7 repelling beads joined by 11 springs

Classical beads a to g move in three dimensions. Each of the springs ab, ad, bc, bd, be, bg, cd, de, dg, ef, fg has the energy r²/2, and each of the 21 pairs of beads adds −ln r, r being their distance. Springs can cross. Enclose the lowest energy E₀.

Bounds are rounded outwards (lower ones down, upper ones up), the best c down, and energies in other dimensions up. Unless stated otherwise, gaps come from the printed bounds, and shares of the gap are rounded so that they add up.

For any w > 0, −ln r ≥ m(w) − wr²/2 with m = (1 + ln w)/2, and equality at w = 1/r². Giving each pair a weight w leaves Σ m(w) plus a quadratic form in the positions, with the matrix Ω = L − L(w), where L is the springs' graph Laplacian and L(w) that of the weights. So Ω ⪰ 0 proves E₀ ≥ Σ m(w).

Equal weights. The degrees are 2, 5, 2, 5, 3, 2, 3, and det(λ − L) = λ(λ − 2)(λ − 3)(λ − 6)(λ³ − 11λ² + 34λ − 28). Its lowest nonzero root, 1.3187, must cover the eigenvalue 7w of L(w), so w = 0.1883 (rounded down) and E₀ ≥ −7.04.

Paths. There are 11, 8, 2 pairs at graph distances D = 1, 2, 3. Try w = c/D². By Cauchy–Schwarz a pair's r² is at most D times the sum of r² along a shortest path, so it loads each spring there by c/D, shared equally among such paths. The loads, divided by c, are
be bg de dg: 1 + (11/6)/2 + (1/2)/3 = 2.0833
ef fg: 1 + (4/3)/2 + 1/3 = 2
ab ad bc cd: 1 + (3/2)/2 + (1/2)/3 = 1.9167
bd: 1
Loads up to 1 keep Ω ⪰ 0, so c ≈ 0.4800. The unrounded c gives m ≈ 0.1330, −0.5601, −0.9656 and E₀ ≥ −4.95. Testing Ω directly allows c = 0.55, for −3.52.

Free weights. E is convex in the Gram matrix of the beads, so its minimum in 6 dimensions is easy to find, and its unrounded distances give the best w, here rounded down.
pairs | D | r | w | m | r in 3D
ab ad bc cd | 1 | 1.400 | 0.509 | 0.1623 | 1.40
bd | 1 | 0.716 | 1.94 | 0.8313 | 0.72
be bg de dg | 1 | 1.465 | 0.466 | 0.1182 | 1.47
ef fg | 1 | 1.425 | 0.492 | 0.1454 | 1.42
ac | 2 | 1.837 | 0.296 | −0.1087 | 1.79
ae ag ce cg | 2 | 2.526 | 0.156 | −0.4289 | 2.32–2.75
bf df | 2 | 2.576 | 0.15 | −0.4486 | 2.59
eg | 2 | 1.259 | 0.63 | 0.2690 | 1.22
af cf | 3 | 3.663 | 0.0745 | −0.7985 | 3.69
Ω has the diagonal 0.3, 0.96, 0.3, 0.96, 0.634, 0.567, 0.634, and exact elimination finds only the positive pivots 0.300, 0.155, 0.007, 0.04, 0.006, 0.006. So E₀ ≥ −1.806. Weights of 14 digits (<0.01 s) give −1.784, and with the best of 150 descents in 3D,
−1.784 ≤ E₀ ≤ −1.752.

Relative to the spring energy, which the virial theorem fixes at 10.5, the gap is 50% with equal weights, 30% with paths, 17% with the best c and 0.30% with free weights. The relaxed optimum spans 4 dimensions (numerically), with Σx² = 10.3, 1.69, 0.793, 0.257 along its principal axes. The trial has Σx² = 10.6, 2.35, 0.256. Of the gap, from unrounded values, 0.4% is the quadratic form Ω, and the tangents lose 99.6%, led by the rows of ae (94.0%), eg (2.6%) and ac (2.2%). The best energies found in 1D (0.306) and in 2D (−1.622) obey the same bound.